Moment hierarchy for a compass–Heisenberg-type model on the trellis lattice, K = (1, 1, 1), J = 0.2

Spins 1/2 with Pauli matrices σ = (X, Y, Z) sit on the infinite trellis lattice (3³.4²). Its 2D cell has two sites (A1, A2), and A1(1,0) is A1 shifted by (1,0) cells. Each cell's five bonds form three symmetry classes:
class 1, K₁ = 1: x-bonds A1–A1(1,0), A2–A2(1,0) (making chains)
class 2, K₂ = 1: y-bond A1–A2; z-bond A1–A2(1,0) (making chains)
class 3, K₃ = 1: x-bond A1–A2(0,1) (making dimers)
H = Σ K σᵞᵢσᵞⱼ + J Σ σᵢ·σⱼ counts each bond once, with J = 0.2. Here γ is the bond's own axis. Bound the ground-state energy per site, e.

Bounds and proved ranges are rounded outwards (lower ends down, upper ends up). Gaps and percentages come from the printed numbers.

Let k₁, k₂, k₃ be the means of ⟨σᵞσᵞ⟩ over each class and c₁, c₂, c₃ those of ⟨σ·σ⟩ over each class. Then e = k₁ + k₂ + 0.5 k₃ + 0.2 c₁ + 0.2 c₂ + 0.1 c₃. A symmetry that permutes the bonds' axes permutes X, Y and Z with them, by a rotation that includes time reversal if the permutation is odd. One bond is diagonal in Bell states, with levels −1.6, −0.8, 1.2, 1.2. Term by term, e ≥ −(5/2) × 1.6 = −4.0000.

Any state bounds e from above. These repeat a unit along the given cell vectors, perhaps with commuting or disjoint gates on top, so that interval arithmetic can evaluate them on the infinite lattice.
optimized unit | repeated by | e ≤
four unentangled spins | (2,0) (1,−1) | −1.8 + 10⁻⁶
four spins with 10 commuting gates exp(−iθSᶻSᶻ), one a bond, in local axes | (2,0) (1,−1) | −1.9221
one 16-site and one 8-site cluster | (5,−1) (2,2) | −1.9044
one 16-site cluster joined by three 4-site gates | (4,0) (2,−2) | −1.9236

The matrix ⟨P†Q⟩ over any list of operators is positive semidefinite in every state. A ground state averaged over symmetries keeps its energy, so entries can be equated under translations and 4 point operations, and many vanish or coincide by spin symmetries and time reversal. Optimizing over the remaining entries, or moments, is a semidefinite program, whose dual certificate is verified in interval arithmetic. The list is centred on A1, with 1 included, and reach is the sum of an operator's sites' distances from the centre, in bonds. For example, with A1, A1(1,0), A2, A2(1,0) as sites 0 to 3, the matrix's real part includes
P \ Q | X₀ | X₁ | X₂ | iZ₀Y₂ | iZ₀Y₃
X₀ | 1 | k₁ | ⟨X₀X₂⟩ | k₂ | ⟨Y₀Y₃⟩
X₁ | k₁ | 1 | ⟨X₁X₂⟩ | 0 | 0
X₂ | ⟨X₀X₂⟩ | ⟨X₁X₂⟩ | 1 | −⟨Y₀Y₃⟩ | 0
iZ₀Y₂ | k₂ | 0 | −⟨Y₀Y₃⟩ | 1 | ⟨Y₂Y₃⟩
iZ₀Y₃ | ⟨Y₀Y₃⟩ | 0 | 0 | ⟨Y₂Y₃⟩ | 1

rung | operators added (how many) | moments | e ≥ | relative gap to −1.9236 | seconds
1 | X, Y, Z to reach 1 (18); H's own bond strings to reach 1 (15) | 18 | −2.0523 | 6.7% | <0.1
2 | X, Y, Z to reach 2 (48); H's own bond strings to reach 2 (24) | 97 | −2.0485 | 6.5% | <0.1
3 | other Pauli strings on bonds to reach 2 (48) | 140 | −1.9743 | 2.6% | <0.1
4 | products of spins two steps apart to reach 2 (153) | 867 | −1.9642 | 2.1% | 0.3
5 | three-spin products to reach 2 (270) | 867 | −1.9488 | 1.3% | 0.3
6 | X, Y, Z to reach 3 (93); H's own bond strings to reach 4 (84); other Pauli strings on bonds to reach 5 (312); products of spins two steps apart to reach 3 (261) | 6739 | −1.9332 | 0.50% | 65
Three-spin products live on connected triples.

Starting from rung 5's −1.9488, each group of operators is either dropped or extended by one shell, and the extensions' gains were used to choose rung 6:
operators | e ≥ if dropped | next reach (how many) | moments | e ≥ if extended
X, Y, Z | −1.9488 | 3 (93) | 2212 | −1.9451
H's own bond strings | −1.9488 | 3 (66) | 1476 | −1.9423
other Pauli strings on bonds | −1.9488 | 3 (132) | 1679 | −1.9388
products of spins two steps apart | −1.9581 | 3 (261) | 1805 | −1.9437
three-spin products | −1.9642 | not run | – | –
Dropping three-spin products costs most, 0.0154 or 61% of that rung's gap. Of the extensions that were run, that of other Pauli strings on bonds gains most, 0.01 or 40% of that rung's gap. Adding other Pauli strings on bonds gained 0.0742 at first, but none of that is lost by dropping them now.

Rung 6 raises the −4.0000 found by hand to −1.9332, with a separate certificate that isn't printed. So −1.9332 ≤ e ≤ −1.9236, which is 0.1236 to 0.1332 below the unentangled state's −1.8. Diagonalizing 16 sites with periods (4,0) (1,−2) gives an uncertified −1.9255. Minimizing and maximizing a mean under rung 5 and e ≤ −1.9236 bounds it too.
symmetry-averaged mean | rung 6, uncertified | best trial state | proved range
k₁ | −0.919 | −0.933 | −0.967 to −0.800
k₂ | −0.178 | −0.164 | −0.297 to −0.106
k₃ | −0.923 | −0.934 | not run
c₁ | −1.099 | −1.067 | not run
c₂ | −0.199 | −0.188 | not run
c₃ | −1.146 | −1.095 | −1.568 to −0.839

At other values of J, rung 5 and a state with commuting gates, its repeating unit and angles chosen afresh for each row, give these bounds, beside some of the rung's uncertified means:
J | e ≥ | e ≤ | relative gap | c₁ | c₂ | c₃
−0.4 | −1.2651 | −1.1152 | 13% | 0.17 | −0.01 | 0.32
−0.2 | −1.3322 | −1.3004 | 2.4% | −0.53 | −0.17 | −0.44
0 | −1.5888 | −1.5821 | 0.42% | −0.94 | −0.18 | −0.94
0.4 | −2.3630 | −2.2936 | 3.0% | −1.22 | −0.26 | −1.37
0.6 | −2.8131 | −2.6830 | 4.8% | −1.28 | −0.30 | −1.47
1 | −3.7757 | −3.4905 | 8.2% | −1.33 | −0.35 | −1.58